Bounds on the magnetization curve of the mixed-spin (1/2, 1) Heisenberg antiferromagnet on the bilayer square-kagome lattice, J = (1, 1, 1, 1)

Spins 1/2 (A sites) and 1 (B sites) sit on the infinite bilayer square-kagome lattice. Its 2D cell has twelve sites (A1 to A4, B1 to B8), and B4(0,1) is B4 shifted by (0,1) cells. Each cell's 30 bonds form four symmetry classes:
class 1, J₁ = 1: A1–B1, A1–B2, A1–B4(0,1), A1–B5(0,1), A2–B3, A2–B6(0,1), A2–B7, A2–B8(0,1), A3–B1, A3–B2(−1,0), A3–B4, A3–B5(−1,0), A4–B3(−1,0), A4–B6, A4–B7, A4–B8(−1,0) (in a layer, making separate nets)
class 2, J₂ = 1: B1–B2, B1–B4, B2–B5, B3–B7, B3–B8, B4–B5, B6–B7, B6–B8 (in a layer, making squares)
class 3, J₃ = 1: A1–A2, A3–A4 (rungs, making dimers)
class 4, J₄ = 1: B1–B7, B2–B3, B4–B6, B5–B8 (rungs, making dimers)
H = Σ J Sᵢ·Sⱼ − h Σ Sᶻᵢ counts each bond once, with ħ = 1. Bound the ground-state energy per site e at every h ≥ 0, and the field h* at which all spins become polarized.

Decimal bounds and ranges are rounded outwards (lower ends down, upper ends up), the cone's coefficient of sin²θ up and its highest h down. Gaps and the trial energy's size come from the rounded bounds.

Let c₁, c₂, c₃, c₄ be the mean of ⟨S·S⟩ over each class, and m that of ⟨Sᶻ⟩, which by site letter is m = (1/3)m(A) + (2/3)m(B). Then e = (4/3)c₁ + (2/3)c₂ + (1/6)c₃ + (1/3)c₄ − hm. A piece with total spin T has Tᶻ ≤ T, so any rising line under its levels, plotted against T, is an operator inequality in Tᶻ. Averaged over the piece's symmetry copies, it holds for these means in any state. S₁, S₂, … are a piece's spins as listed, and a sum of spins shares its letter with its quantum number.

The bond A1–B1 has levels −1, 1/2 at T = 1/2, 3/2, so c₁ ≥ max[−1, (3/2)m(A) + (3/2)m(B) − 7/4].
The bond B1–B2 has levels −2, −1, 1 at T = 0, 1, 2, so c₂ ≥ max[−2, 2m(B) − 2, 4m(B) − 3].
The bond A1–A2 has levels −3/4, 1/4 at T = 0, 1, so c₃ ≥ max[−3/4, 2m(A) − 3/4].
The bond B1–B7 likewise gives c₄ ≥ max[−2, 2m(B) − 2, 4m(B) − 3].
(a) On the triangle {A1, B1, B2}, T = S₁+S₂+S₃ gives S₁·S₂ + S₁·S₃ + S₂·S₃ = (1/2)T(T+1) − 19/8. Its lowest level for each T is −2, −1/2, 2 at T = 1/2, 3/2, 5/2, and Tᶻ averages to m(A) + 2m(B). So
  2c₁ + c₂ ≥ max[−2, (3/2)m(A) + 3m(B) − 11/4, (5/2)m(A) + 5m(B) − 17/4].

Minimizing e under these, with c₁ ≤ 1/2, c₂ ≤ 1, c₃ ≤ 1/4, c₄ ≤ 1, |m(A)| ≤ 1/2 and |m(B)| ≤ 1, gives a broken line:
h | optimal c₁, c₂, c₃, c₄ | optimal m(A), m(B) | e ≥
0 to 1 | 0, −2, −3/4, −2 | 0, 0 | −17/8
1 to 4 | −1/4, −3/2, −3/4, −3/2 | 0, 1/4 | −47/24 − (1/6)h
4 to 7 | 1/4, −1, 1/4, −1 | 1/2, 1/2 | −5/8 − (1/2)h
above 7 | 1/2, 1, 1/4, 1 | 1/2, 1 | 41/24 − (5/6)h
As e is concave in h, and its slope is at least −5/6, only the corners need proof, each by a positive combination of the inequalities:
  h = 0: e = (1/6)c₃ + (1/3)c₄ + (2/3)(2c₁ + c₂) ≥ −1/8 − 2/3 − 4/3 = −17/8
  h = 1: e = (1/6)(c₃ − 2m(A)) + (1/3)(c₄ − 2m(B)) + (2/3)(2c₁ + c₂) ≥ −1/8 − 2/3 − 4/3 = −17/8
  h = 4: e = (1/6)(c₃ − 2m(A)) + (1/3)(c₄ − 2m(B)) + (1/3)(4c₁ + 2c₂ − 3m(A) − 6m(B)) ≥ −1/8 − 2/3 − 11/6 = −21/8
  h = 7: e = (1/3)(−m(A)) + (1/6)(c₃ − 2m(A)) + (1/3)(c₄ − 4m(B)) + (1/3)(4c₁ + 2c₂ − 5m(A) − 10m(B)) ≥ −1/6 − 1/8 − 1 − 17/6 = −33/8

Trial states give upper bounds. In the cone state the spins have azimuth 0° at A1, 180° at A2, 0° at A3, 180° at A4, 105° at B1, 255° at B2, 75° at B3, 255° at B4, 105° at B5, 75° at B6, 285° at B7, 285° at B8 in every cell, and one polar angle θ. So e ≤ −1.1248 sin²θ + (41/24) cos²θ − (5/6)h cos θ, which is least at cos θ ≈ 0.1471 h, up to 1.
State 1 has all spins up: c₁ = 1/2, c₂ = 1, c₃ = 1/4, c₄ = 1 and m = 5/6, so e ≤ 41/24 − (5/6)h.

The pieces are added one at a time below. Gaps are relative to 1.124, the size of the trial energy at h = 0. The last column is what the inequalities allow once e is at most the trial energy, before that is rounded.
h | e ≥ from bonds | with (a) | e ≤ | gap | m over its saturated value
0 | −3.459 | −2.125 | −1.124 (cone) | 89% | ≤ 0.46
1 | −3.459 | −2.125 | −1.186 (cone) | 84% | ≤ 0.58
2 | −3.625 | −2.292 | −1.369 (cone) | 82% | ≤ 0.67
3 | −3.792 | −2.459 | −1.676 (cone) | 70% | ≤ 0.74
4 | −3.959 | −2.625 | −2.105 (cone) | 46% | ≤ 0.81
5 | −4.125 | −3.125 | −2.656 (cone) | 42% | 0.15 to 0.89
6 | −4.459 | −3.625 | −3.330 (cone) | 26% | 0.42 to 0.96

Above h = 7 the lower bound equals the polarized state's energy, so h* ≤ 7. The cone is lower than that state up to h = 6.799. Small tilts εu, with u = 0, 0, 0, 0, −1, 1, −1, 1, −1, −1, 1, 1 on A1, A2, A3, A4, B1, B2, B3, B4, B5, B6, B7, B8, do better. As Σ(uᵢ − uⱼ)² is 16, 32, 0 and 16 by class, they change a cell's energy by ε²/2 times hΣSᵢuᵢ² − ΣJSᵢSⱼ(uᵢ − uⱼ)² = 8h − 56, which is negative for h < 7. So h* = 7 exactly.